A spin glass with unequal bonds on the square lattice, repeating every 25 sites

The infinite square lattice consists of the integer points (x, y), with metric R² = x² + y². Spins σ = ±1 have H = −Σ J σσ′, with bonds on the pairs at R² = 1. The couplings have periods (5,0) and (0,5). Counting x from 0 along each row, the rows y = 0 to 4 of a cell are abcde, fghij, klmno, pqrst, uvwxy. Two letters name a bond, which may cross into the next cell. Unless listed, J = 1.

Sample 1: J = −1 on bc, de, ey, lm, rs; J = −2 on hi, hm, lq; J = 2 on ae, bv, cd, cw, di, gh, pq; J = −3 on ko; J = 3 on ab, mr, ot, pu, ty, wx.
Sample 2: J = −1 on fk, ij, qr, ty, wx; J = −2 on ej, jo, pt; J = 2 on ab, de, di, dx, fj, lm, lq, no, st; J = −3 on hm, ot, pu; J = 3 on ae, bv, fg, gl, mr.
Sample 3: J = −1 on ab, hm, wx; J = −2 on bg, cw; J = 2 on ej, ey, ij, lm, mr, qv; J = −3 on ch, fj, uv; J = 3 on di, dx, fg, ns, ot, pt, pu, qr, st, sx, xy.
Sample 4: J = −1 on de, ey, gl, in, ot, pt, pu, st, xy; J = −2 on fg, fk, jo, mr, vw; J = 2 on ch, ej, ij, no; J = −3 on dx, uy; J = 3 on di, fj, kl, qv, uv.

Bound each sample's ground-state energy per cell, E₀, over all configurations of the infinite lattice.

Per cell, E = −S + 2W, where S is the sum of the strengths |J|, and W is that sum over the broken (positive) terms. A loop with a negative product of J is frustrated: it must break a bond. If such loops are weighted so that those through each term add to at most its strength, their total weight is at most W. Those tried here repeat no letter, and loops must close in the infinite lattice.

Sample 1 has S = 74. Its shortest candidates have 4 terms (aeyu, bchg, bcwv, cdih, deji, fjok, klqp, kotp, mnsr, rsxw), and the best weights give W ≥ 7. Breaking au, bc, ch, de, fj, kp, rs in every cell would pay for these, but gives abvuye no break. Allowing up to 6, 8 terms (38, 136 candidates) gives 15/2, 8.
The certificate puts weight 1 on aeyu, cdih, kotp, mnsr, bcwrqv, fglkoj, aejinokf, bghidxwv. So E₀ ≥ −74 + 2·8 = −58.
Setting σ = +1 only on a, b, e, f, g, h, j, k, l breaks au, bv, ch, ij, jo, kp, rs, so W = 8 and E₀ = −58. The shortest loops proved 88% of W. A ground state can break terms with spare strength only at zero density, and here these are ab, cd, cw, de, gh, hm, lm, lq, mr, ot, pq, pu, st, sx, ty, uv, wx, xy.

Sample 2 has S = 78. Its shortest candidates have 4 terms (aejf, cdxw, fglk, ghml, hinm, lmrq, nots, pqvu, ptyu, qrwv, rsxw, styx), and the best weights give W ≥ 9. Breaking af, fk, gh, hi, ns, pq, qr, ty, wx in every cell would pay for these, but gives abgfje no break. Allowing up to 6 terms (38 candidates) gives 10.
The certificate puts weight 1 on aejf, cdxw, fglk, ghml, hinm, lmrq, nots, pqvu, styx, abgfje. So E₀ ≥ −78 + 2·10 = −58.
Setting σ = +1 only on j, m, r, s, t, u, v, w, x, y, and reversing all spins with each step of (0,5), breaks fj, fk, lm, mn, ns, qv, ty, wx, so W = 10 and E₀ = −58. The shortest loops proved 90% of W.

Sample 3 has S = 86. Its shortest candidates have 4 terms (aejf, bcwv, cdih, fjok, ghml, hinm, pqvu, rsxw), and the best weights give W ≥ 7. Breaking ae, bc, cd, fk, hm, pq, rs in every cell would pay for these, but gives afjeyu no break. Allowing up to 6 terms (34 candidates) gives 9.
The certificate puts weight 1 on bcwv, cdih, fjok, ghml, pqvu, rsxw, afjeyu, abgfje, klqvup. So E₀ ≥ −86 + 2·9 = −68.
Setting σ = +1 only on a, f, g, h, v, w breaks ae, au, bv, fk, gl, hi, qv, rw, so W = 9 and E₀ = −68. The shortest loops proved 78% of W. Strength is spare on bg, ch, cw, de, di, dx, ey, fg, ij, in, lm, mn, mr, no, ns, ot, pt, pu, qr, st, sx, ty, uv, xy.

Sample 4 has S = 73. Its shortest candidates have 4 terms (abgf, bcwv, cdxw, deji, fglk, ghml, hinm, lmrq, mnsr, pqvu, ptyu, qrwv), and the best weights give W ≥ 7. Breaking ab, cw, de, gl, mn, pu, qr in every cell would pay for these, but gives afgbvu no break. Allowing up to 6 terms (38 candidates) gives 8.
The certificate puts weight 1 on abgf, cdxw, deji, fglk, hinm, pqvu, qrwv, dijeyx. So E₀ ≥ −73 + 2·8 = −57.
Setting σ = +1 only on e, f, n, o, r, s, w, x, and reversing all spins with each step of (5,0), breaks af, cw, ej, gl, mn, pu, qr, so W = 8 and E₀ = −57. The shortest loops proved 88% of W.

All this took 0.4 s, with the cell's loops already listed.